Band bottom of a rhombohedral array of quantum dots with space group R3̄m

A particle in the infinite continuum has H = −∇²/(4π²) + V. The cell is spanned by two unit vectors 120° apart and a perpendicular one of length 2, with extra translations (2/3, 1/3, 1/3) and (1/3, 2/3, 2/3). With centres in fractional coordinates, V = −0.8 in balls of radius 0.22 centred at (0, 0, 0.35) and (0, 0, 0.65); and V = 0 elsewhere. Bound its least energy E₀.

Bounds are rounded outwards (lower ones down, upper ones up), and each term in a sum's upper bound is rounded up. Percentage widths come from the printed numbers.

The balls fill f = 6×(4π/3)×0.22³/(2×√3/2) ≈ 0.15451 of the cell. So ⟨V⟩ ≈ −0.12361, its variance is σ² ≈ 0.08361, and −0.8 ≤ E₀ ≤ −0.1236. Wave vectors are listed in the reciprocal basis, so exp(2πi G·r) is periodic for integers G = (h, j, l) with j + l − h divisible by 3, and |G|² = (4/3)[h² + hj + j² + 0.1875l²]. The ground state is periodic, and every wave but the constant has kinetic energy t = |G|² ≥ 19/12. Temple's bound is ⟨V⟩ − σ²/(19/12 − 0.8 − ⟨V⟩) ≥ −0.2158. Capping all those t at 19/12 lowers H to 19/12 + V minus 19/12 times the projector on the constant. So E is a lower bound if 19/12 + V − E is positive, with harmonic mean at least 19/12. At E = −0.1992 that mean is 1/(0.15451/(19/12 − 0.6008) + 0.84549/(19/12 + 0.1992)) ≈ 1.58334.

The Fourier coefficients are V(G) = V f F S, where F = 3(sin x − x cos x)/x³ at x = 2π|G| × radius, and S is the mean of exp(−2πi G·r) over the centres. Let w sum |V(G)|² over a set of equivalent G, so that by Parseval the w total σ². Off the constant, H ≥ t − 0.8, so by the Schur complement any E below 47/60 with Σ w/(t − 0.8 − E) ≤ ⟨V⟩ − E is a lower bound. Try E = −0.1611, with F and w calculated from unrounded values:

G | count | t | x | F | S | w | w/(t − 0.6389) ≤
(1, 0, 1) | 6 | 19/12 | 1.74 | 0.728 | −0.588 | 0.016803 | 0.01780
(0, 0, 3) | 2 | 2.25 | 2.07 | 0.631 | 0.951 | 0.01101 | 0.00684
(0, 1, 2) | 6 | 7/3 | 2.11 | 0.620 | −0.309 | 0.00336 | 0.00199
(1, 1, 0) | 6 | 4 | 2.76 | 0.417 | 1 | 0.01596 | 0.00475
(1, 0, 4) | 6 | 16/3 | 3.19 | 0.289 | −0.809 | 0.005023 | 0.00107
(0, 2, 1) | 6 | 67/12 | 3.27 | 0.268 | −0.588 | 0.00228 | 0.00047
(1, 1, 3) | 12 | 6.25 | 3.46 | 0.216 | 0.951 | 0.007769 | 0.00139
(2, 0, 2) | 6 | 19/3 | 3.48 | 0.210 | −0.309 | 0.000387 | 0.00007

The remaining 0.02102, or 25% of σ², has t ≥ 91/12 and adds at most 0.00303. The total, 0.03741, is under ⟨V⟩ − E ≥ 0.03749, so E₀ ≥ −0.1611, which beats −0.1992.

In real space, cut out a ball of radius 0.29 around each dot, with a free (Neumann) wall, which can only lower the energy. These don't overlap, and H ≥ 0 between them. At E = −0.3669 the radial solution sin(qr)/r has q ≈ 4.135, no node, and u′/u ≈ −1.3290 at r = 0.22. The outer solution, with decay rate 3.80587 and no slope at the wall, has the lower value −1.3293 there. Joined, they make a positive u with Hu ≥ Eu, so E₀ ≥ −0.3669, which is no better than −0.1611.

Now keep all waves below t = Λ, and write [g] for a function's matrix in them. Schur's bound subtracts ([V²] − [V]²)/(Λ − 0.8 − E) from [V]. Capping the kinetic energy at Λ replaces [V] by [1/(Λ + V − E)]⁻¹ − Λ + E, since a positive g is at least [1/g]⁻¹. Either way, E is a lower bound if t plus that matrix has no eigenvalue below E.

waves | Λ | Ritz (upper) | Schur | capped | width/(⟨V⟩ − E₀) | time
1 | 19/12 | −0.123 | −0.208 | −0.200 | 272% | 4 ms
15 | 4 | −0.141 | −0.163 | −0.161 | 71% | 5 ms
51 | 91/12 | −0.1511 | −0.1549 | −0.1548 | 13% | 9 ms
155 | 16 | −0.1513 | −0.1530 | −0.1529 | 5.7% | 38 ms
391 | 30.25 | −0.15180 | −0.15232 | −0.15232 | 1.8% | 0.2 s
999 | 667/12 | −0.15190 | −0.15211 | −0.15211 | 0.74% | 2.7 s

So −0.15211 ≤ E₀ ≤ −0.15190. The table's percentages take ⟨V⟩ − E₀ as 0.02829. From 155 waves on, the width falls about as Λ^−1.6. The Ritz state has kinetic energy 0.033, and 23% of its weight in the balls, which fill 15%.

Second-order perturbation theory has Σw/t ≈ 0.01061 + 0.00489 + 0.00144 + 0.00399 + 0.00094 + 0.00041 + 0.00124 + 0.00006, plus at most 0.00278. Its energy, in [−0.1500, −0.1471], is provably too high.

At other strengths:

V scaled by | ⟨V⟩ | capped, one wave | E₀ from 391 waves
−1 | 0.1236 | 0.0851 | [0.10258, 0.10291]
0.25 | −0.0309 | −0.0346 | [−0.03250, −0.03246]
1 | −0.1236 | −0.1992 | [−0.15232, −0.15180]
4 | −0.4944 | −2.0068 | [−1.140, −1.127]